Quantum bond vibrations in a C₂₂H₁₆ skeleton with one five-membered ring, two six-membered rings and one seven-membered ring

In a Su–Schrieffer–Heeger model without Coulomb terms, 22 π electrons in all, each of spin ½, move on 22 carbon atoms, bonded along 1–2–3–4–5–6–1, 3–11–10–9–8–7–4, 8–12–13–14–15–16–12, 13–17–18–19–20–21–22–17. The one-electron matrix h has −t on each of the 25 bonds, and each t is the coordinate of its own untruncated oscillator, with the potential (t − 1)²/κ and the quantum ω. In units of an unstrained bond's hopping, κ = 0.5 and ω = 0.1. Enclose the ground energy E, counted from the free oscillators' zero-point energy.

Bounds are rounded outwards (lower ones down, upper ones up), and both terms of a bond's energy are rounded so as to lower it. The tables' gaps come from the printed numbers.

At t = 1, det(x + h) = (x − 1)(x + 1)(x²⁰ − 24x¹⁸ + 242x¹⁶ − 2x¹⁵ − 1339x¹⁴ + 32x¹³ + 4458x¹² − 202x¹¹ − 9213x¹⁰ + 646x⁹ + 11751x⁸ − 1116x⁷ − 8875x⁶ + 1024x⁵ + 3616x⁴ − 450x³ − 655x² + 68x + 36). The occupied Hückel levels are −2.432, −2.255, −1.971, −1.679, −1.445, −1.202, −1.175, −1.000, −0.905, −0.515, −0.434, which give −30.026. A Lewis structure that doubles 1–2, 3–11, 4–7, 5–6, 8–12, 9–10, 13–14, 15–16, 17–22, 18–19, 20–21, at t = 1.5, gives E ≤ −11·2.5 = −27.5.

At any geometry the electrons' energy is at least −tr|X|, with X = h − μ, and tr|X| ≤ tr(A + XA⁻¹X)/2 for every matrix A > 0. That is quadratic in the t's, so H lies above a set of softened harmonic oscillators. For μ = 0 and a diagonal A, each atom adds −A/2. A bond gains −ct², with c the mean of 1/A on its two atoms, and its ground energy is −c/(1 − κc) + (ω/2)(√(1 − κc) − 1).
A = 2, as in McClelland's bound, gives E ≥ −22·1 − 25(0.6667 + 0.0067) = −38.835. Better, take A = 1.9 on the 16 atoms with two bonds and 2.3 on the six atoms with three bonds:
eleven bonds of type 2–2: c = 10/19, 1 − κc = 14/19, energy −0.7143 − 0.0071
ten bonds of type 2–3: c = 210/437, 1 − κc = 332/437, energy −0.6326 − 0.0065
four bonds of type 3–3: c = 10/23, 1 − κc = 18/23, energy −0.5556 − 0.0058
So E ≥ −(16·1.9 + 6·2.3)/2 − 11·0.7214 − 10·0.6391 − 4·0.5614 = −38.672.

From above, relaxing the bonds to t = 1 + κp, with p the bond order, moves the levels to −3.11, −2.91, −2.59, −2.22, −1.89, −1.55, −1.52, −1.34, −1.20, −0.70, −0.59, at an elastic cost of 4.605. From the unrounded levels, that determinant gives E ≤ −34.622, and mixing in states with one phonon and one electron–hole pair gives E ≤ −34.684 (30 ms). The unrounded levels' HOMO–LUMO gap goes from 0.660 to 0.910. The tables give upper minus lower bound relative to the upper bound's gain over Hückel, here 4.658. The choice A = |X|, with μ at the Fermi level, makes the inequality exact at one geometry. At the relaxed one its diagonal is 1.75, 1.71, 2.03, 2.04, 1.70, 1.76, 1.57, 2.02, 1.63, 1.76, 1.62, 1.93, 1.92, 1.65, 1.70, 1.65, 2.05, 1.72, 1.78, 1.75, 1.78, 1.72. The first two rows are worked above, and each later bound is a separate certificate with a full matrix A.
A | E ≥ | gap
a number | −38.835 | 89%
by number of bonds | −38.672 | 86%
|X| with every t ≈ 1.30 | −34.943 | 5.6%
|X| at the relaxed geometry | −34.898 | 4.6%
optimized (0.2 s) | −34.891 | 4.4%

At the relaxed geometry the comparison potential touches the true one and is convex, so for classical nuclei that geometry is the global minimum (to 10⁻⁶ in energy). The optimized A leaves frequencies of 0.66 to 0.88 times ω. Against the determinant it loses 0.269, 1.8% of that in the potential's minimum and 98.2% in zero-point energy, while the phonon admixture gains 0.062. Uncertified:
bonds | Hückel p | relaxed t | mean t in the lower bound
1–2, 5–6 | 0.72 | 1.37 | 1.37
1–6 | 0.59 | 1.28 | 1.28
2–3, 4–5 | 0.55 | 1.27 | 1.27
3–4 | 0.48 | 1.24 | 1.24
3–11 | 0.57 | 1.29 | 1.28
4–7 | 0.58 | 1.29 | 1.29
7–8 | 0.60 | 1.30 | 1.30
8–9 | 0.56 | 1.28 | 1.28
8–12 | 0.43 | 1.20 | 1.21
9–10, 15–16, 19–20, 20–21 | 0.66 | 1.33 | 1.33
10–11 | 0.65 | 1.33 | 1.32
12–13 | 0.53 | 1.27 | 1.26
12–16 | 0.59 | 1.30 | 1.30
13–14 | 0.62 | 1.32 | 1.31
13–17 | 0.39 | 1.18 | 1.18
14–15 | 0.64 | 1.32 | 1.31
17–18, 17–22 | 0.61 | 1.31 | 1.31
18–19, 21–22 | 0.68 | 1.34 | 1.34

one change | range of relaxed t | E ≥, relaxed A | E ≥, optimized A | E ≤ | gap
ω = 0.03 | as above | −34.705 | −34.704 | −34.641 | 1.4%
ω = 0.3 | as above | −35.448 | −35.403 | −34.790 | 13%
ω = 0.5 | as above | −35.999 | −35.890 | −34.879 | 21%
ω = 1 | as above | −37.374 | −37.032 | −35.055 | 39%
κ = 0.1 | 1.04 to 1.07 | −31.006 | −31.005 | −30.959 | 4.9%
κ = 0.2 | 1.08 to 1.15 | −31.983 | −31.981 | −31.891 | 4.8%
κ = 0.3 | 1.11 to 1.22 | −32.956 | −32.953 | −32.822 | 4.7%
κ = 1.2 | 1.38 to 1.94 | unstable | −41.643 | −41.197 | 4.0%
κ = 1.5 | 1.46 to 2.21 | unstable | −44.549 | −43.993 | 4.0%